The order of the low levels of CHeH⁷⁺ (line with spacings R and 3R/2, R = 0.8 bohr)

Two electrons move in the continuum around fixed nuclei: He, H and C lie on a line in that order, with spacings R and 3R/2, where R = 0.8. In atomic units Ĥ = h₁ + h₂ + 1/r₁₂, with h = −∇²/2 − 2/r_He − 1/r_H − 6/r_C. Energies omit the nuclear repulsion, 2/0.8 + 6/1.2 + 12/2 = 13.5. The point group is C∞v, of whose rotations about the z axis only multiples of 45° are used to sort the states. Levels are numbered 1¹Σ⁺, 2¹Σ⁺, … in each sector. How much of their order can be proved?

Bounds are rounded outwards (lower ones down, upper ones up). Gaps come from the printed numbers.

The states of h below −2.62 are counted by the eigenvalues above 1 of its Birman–Schwinger kernel. Expanding that in 1518 Sturmians, with a bound on the rest, shows that eigenvalue number 19 is at most 0.958, so there are only 18: 8×σ + 4×π + δ. Gaussian orbitals |i⟩ approximate those, and 7×σ + 3×π + δ more allow for correlation. Bounds on their residuals prove h ≥ Σ eᵢ|i⟩⟨i| − 2.62(1 − P), where P projects on all 33. These are the main ones used below, with their radius about the centre of charge, their mean inverse distance from each kind of centre (which shows where they sit) and their e:

orbital | √⟨r²⟩ | ⟨1/r_He⟩ | ⟨1/r_H⟩ | ⟨1/r_C⟩ | e
1σ | 0.642 | 0.50 | 0.84 | 6.00 | −19.838
2σ | 0.893 | 1.05 | 1.69 | 1.17 | −7.429
1π | 1.01 | 0.51 | 0.80 | 1.51 | −6.252
3σ | 1.32 | 0.85 | 0.79 | 1.35 | −5.889
4σ | 1.3 | 1.36 | 0.99 | 1.14 | −5.862
2π | 1.5 | 0.76 | 0.90 | 0.75 | −4.056
5σ | 1.7 | 0.76 | 1.07 | 0.74 | −3.750
1δ | 1.7 | 0.47 | 0.62 | 0.74 | −3.448
6σ | 1.7 | 0.96 | 0.83 | 0.82 | −3.365

Without repulsion a configuration has its bare energy, the sum of its e. A state with an electron outside P is only known to lie above −19.838 − 2.62 = −22.458, a ceiling on every bound from these orbitals. Bazley's projection restores part of the repulsion: by Cauchy–Schwarz, 1/r₁₂ is at least the operator that is (Q r₁₂ Q)⁻¹ on a set Q of configurations and 0 elsewhere, so that replacement lowers every level. Here Q holds all 1089 products, and the true Ĥ in the same space gives upper bounds (26 s). Each gap is relative to the level's distance below the one-electron ion at −19.836.

level | leading configuration (uncertified) | its bare energy | lower | upper | gap
1¹Σ⁺ | (1σ)² 99% | −19.838 − 19.838 = −39.676 | −36.337 | −36.070 | 1.6%
1³Σ⁺ | 1σ 2σ 95% | −19.838 − 7.429 = −27.267 | −26.328 | −26.320 | 0.12%
2¹Σ⁺ | 1σ 2σ 91% | −19.838 − 7.429 = −27.267 | −26.272 | −26.254 | 0.28%
2³Σ⁺ | 1σ 4σ 78% | −19.838 − 5.862 = −25.700 | −24.878 | −24.866 | 0.24%
1³Π | 1σ 1π 97% | −19.838 − 6.252 = −26.090 | −24.810 | −24.794 | 0.32%
3¹Σ⁺ | 1σ 4σ 67% | −19.838 − 5.862 = −25.700 | −24.779 | −24.742 | 0.75%
1¹Π | 1σ 1π 95% | −19.838 − 6.252 = −26.090 | −24.699 | −24.660 | 0.81%
3³Σ⁺ | 1σ 3σ 79% | −19.838 − 5.889 = −25.727 | −24.521 | −24.507 | 0.30%
4¹Σ⁺ | 1σ 3σ 71% | −19.838 − 5.889 = −25.727 | −24.374 | −24.329 | 1.0%
2³Π | 1σ 2π 96% | −19.838 − 4.056 = −23.894 | −23.209 | −23.181 | 0.84%
2¹Π | 1σ 2π 94% | −19.838 − 4.056 = −23.894 | −23.187 | −23.151 | 1.1%
4³Σ⁺ | 1σ 5σ 91% | −19.838 − 3.750 = −23.588 | −22.926 | −22.900 | 0.85%
5¹Σ⁺ | 1σ 5σ 90% | −19.838 − 3.750 = −23.588 | −22.918 | −22.889 | 0.95%
1³Δ | 1σ 1δ over 99% | −19.838 − 3.448 = −23.286 | −22.613 | −22.561 | 1.9%
1¹Δ | 1σ 1δ over 99% | −19.838 − 3.448 = −23.286 | −22.612 | −22.558 | 2.0%
5³Σ⁺ | 1σ 6σ 91% | −19.838 − 3.365 = −23.203 | −22.509 | −22.468 | 1.6%

The same calculation puts every other level at −22.458 or above, so exactly 5·1 + 3·2 + 5·3 + 3·6 = 44 states lie lower, counting each level's spin and spatial degeneracy. The proved order is 1¹Σ⁺ < 1³Σ⁺ < 2¹Σ⁺ < 2³Σ⁺ < 1³Π < 3¹Σ⁺ < 1¹Π < 3³Σ⁺ < 4¹Σ⁺ < {2³Π, 2¹Π} < {4³Σ⁺, 5¹Σ⁺} < {1³Δ, 1¹Δ} < 5³Σ⁺, with overlapping enclosures in braces. Repulsion puts 3¹Σ⁺ below 1¹Π, although 1σ 4σ starts 0.390 above 1σ 1π.

Separate Temple–Lehmann bounds with correlated Gaussians narrow 1¹Σ⁺ to [−36.0799320, −36.0799195], 1³Σ⁺ to [−26.321956, −26.321280] and 1³Π to [−24.796787, −24.795966].

Where one configuration makes up at least half of both a triplet and a singlet of the same symmetry, the best of these enclosures test Hund's rule. The means are those of the pure configuration in each spin:

configuration | levels | ⟨r₁₂⟩ | ⟨1/r₁₂⟩ | singlet − triplet | lower level
1σ 2σ | 1³Σ⁺, 2¹Σ⁺ | 1.18, 1.16 | 1.03, 1.17 | [0.049280, 0.067956] | triplet
1σ 4σ | 2³Σ⁺, 3¹Σ⁺ | 1.45, 1.44 | 0.894, 1.07 | [0.087, 0.136] | triplet
1σ 1π | 1³Π, 1¹Π | 0.887, 0.841 | 1.37, 1.58 | [0.096966, 0.136787] | triplet
1σ 3σ | 3³Σ⁺, 4¹Σ⁺ | 1.13, 1.10 | 1.18, 1.38 | [0.133, 0.192] | triplet
1σ 2π | 2³Π, 2¹Π | 1.67, 1.66 | 0.725, 0.756 | [−0.006, 0.058] | undecided
1σ 5σ | 4³Σ⁺, 5¹Σ⁺ | 1.73, 1.73 | 0.724, 0.740 | [−0.018, 0.037] | undecided
1σ 1δ | 1³Δ, 1¹Δ | 1.58, 1.58 | 0.733, 0.737 | [−0.051, 0.055] | undecided